One electron on the bare nuclei of C₂H₉NSi (SMILES CC(N)[SiH3])

The 13 nuclei of C₂H₉NSi are fixed by this idealized Z-matrix, in bohr and degrees:
C1
C2 C1 2.9
N3 C2 2.8 C1 109
Si4 C2 3.6 C1 114 N3 125
H5 C1 2.05 C2 112 N3 −60
H6 C1 2.05 C2 111 N3 175
H7 C1 2.05 C2 111 N3 60
H8 C2 2.05 C1 108 H5 180
H9 N3 1.95 C2 109 C1 −60
H10 N3 1.95 C2 110 C1 55
H11 Si4 2.8 C2 110 C1 55
H12 Si4 2.8 C2 112 C1 175
H13 Si4 2.8 C2 110 C1 −65
One nonrelativistic electron in ℝ³ has H = −½Δ − Σ Zᵢ/rᵢ in atomic units. We enclose the deepest levels of this ion, C₂H₉NSi⁴¹⁺.

Bounds are rounded outwards (lower ones down, upper ones up). Percentages come from the printed numbers.

Near a nucleus Z, the other 12 attract by Φ + U₁ + U₂ + …, where the multipole Uₗ has the angular mean square (Mₗrˡ)²/(2l+1), so M₁ is the field. Its 1s level should be near e = −Z²/2 − Φ. Distances are shown rounded, but all sums use them unrounded.
Si4: Φ = 6/5.46 + 6/3.6 + 7/5.30 + 1/5.96 + 1/5.85 + 1/7.28 + 1/4.55 + 1/7.03 + 1/5.79 + 3×1/2.8 ≈ 6.167, so e ≈ −104.167. The fields, 0.46 from C2, 0.25 from N3, 0.20 from C1, 0.13 from H11 and 8 more, combine to M₁ = 0.873; M₂ = 0.159 and M₃ = 0.070.

Cutting space into disjoint balls and their exterior, with Neumann conditions, lowers every level. For a nucleus alone in a ball of radius d, the slopes of hydrogen's regular s and p solutions at Zd give floors, in units of Z²: Si (d = 1) has its first two levels above −0.501×196 and −0.127×196; N (d = 0.7) has no level under −0.508×49; C (d = 0.7) has no level under −0.522×36; H (d = 0.6) has no level under −2.557. In N3's ball the others attract by at most Σ Z/(distance − 0.7) ≈ 6/3.94 + 6/2.1 + 14/4.60 + 1/4.45 + 1/5.74 + 1/4.43 + 1/3.31 + 2×1/1.25 + 1/6.95 + 1/5.55 + 1/5.44, which rounds up to 10.5. The exterior's potential is harmonic, so it is lowest on some ball's surface. For each ball, here are that attraction, the floors under its first two levels, and the floor under the potential on its surface.
ball | others | first | second | surface
C1 | 11.0 | −29.8 | – | −19.6
C2 | 13.8 | −32.6 | – | −22.4
N3 | 10.5 | −35.4 | – | −20.5
Si4 | 8.2 | −106.4 | −33.1 | −22.2
H8 (the worst H) | 13.2 | −15.8 | – | −14.9
So at most one level lies under ρ = −35.4, set by N3's first level, and the ground energy is at least −106.4, against −882 for the united atom. The balls tried give no ρ a full hartree above the 1s levels of C and N, so those aren't enclosed.

With that count, Temple's lower bound lies about σ²/(−35.4 − e) under the energy of a trial function with variance σ². A plain 1s has σ² ≈ M₁²/Z² + 9M₂²/2Z⁴ + 45M₃²/Z⁶. The factor 1 + Σ Uₗ(1/(lZ²) + r/((l+1)Z)), over l ≤ L, cancels those multipoles and gains about 9M₁²/4Z⁴ + 15M₂²/2Z⁶ + 525M₃²/8Z⁸.
Si4: σ² ≈ 0.873²/196 + 0.159²/8537 + 0.070²/167323 ≈ 0.0039, and with every remainder bounded it is at most 0.0039, costing 0.0039/68.8 = 5.7×10⁻⁵. Polarizing gains 4.5×10⁻⁵ + 2.5×10⁻⁸ + 2.2×10⁻¹⁰, and leaves σ² ≤ 3.3×10⁻⁶, 4.6×10⁻⁸, 1.5×10⁻⁸ for L = 1, 2, 3.

Temple's and Ritz's bounds take 0.1 s of interval arithmetic. The table has the level's enclosure without polarization, its widths before rounding as L grows, and the best enclosure.
level | near | L=0 | widths at L=1, 2, 3 | best | width/Φ
1 | Si4 | [−104.167082, −104.167024] | 5×10⁻⁸, 6×10⁻¹⁰, 2×10⁻¹⁰ | [−104.167069066, −104.167069065] | 2×10⁻⁸%

To more digits Si4's e is in [−104.1670245, −104.1670244], so level 1 lies between 4.45×10⁻⁵ and 4.47×10⁻⁵ below it. The balls' −106.4 was 2.1% too low.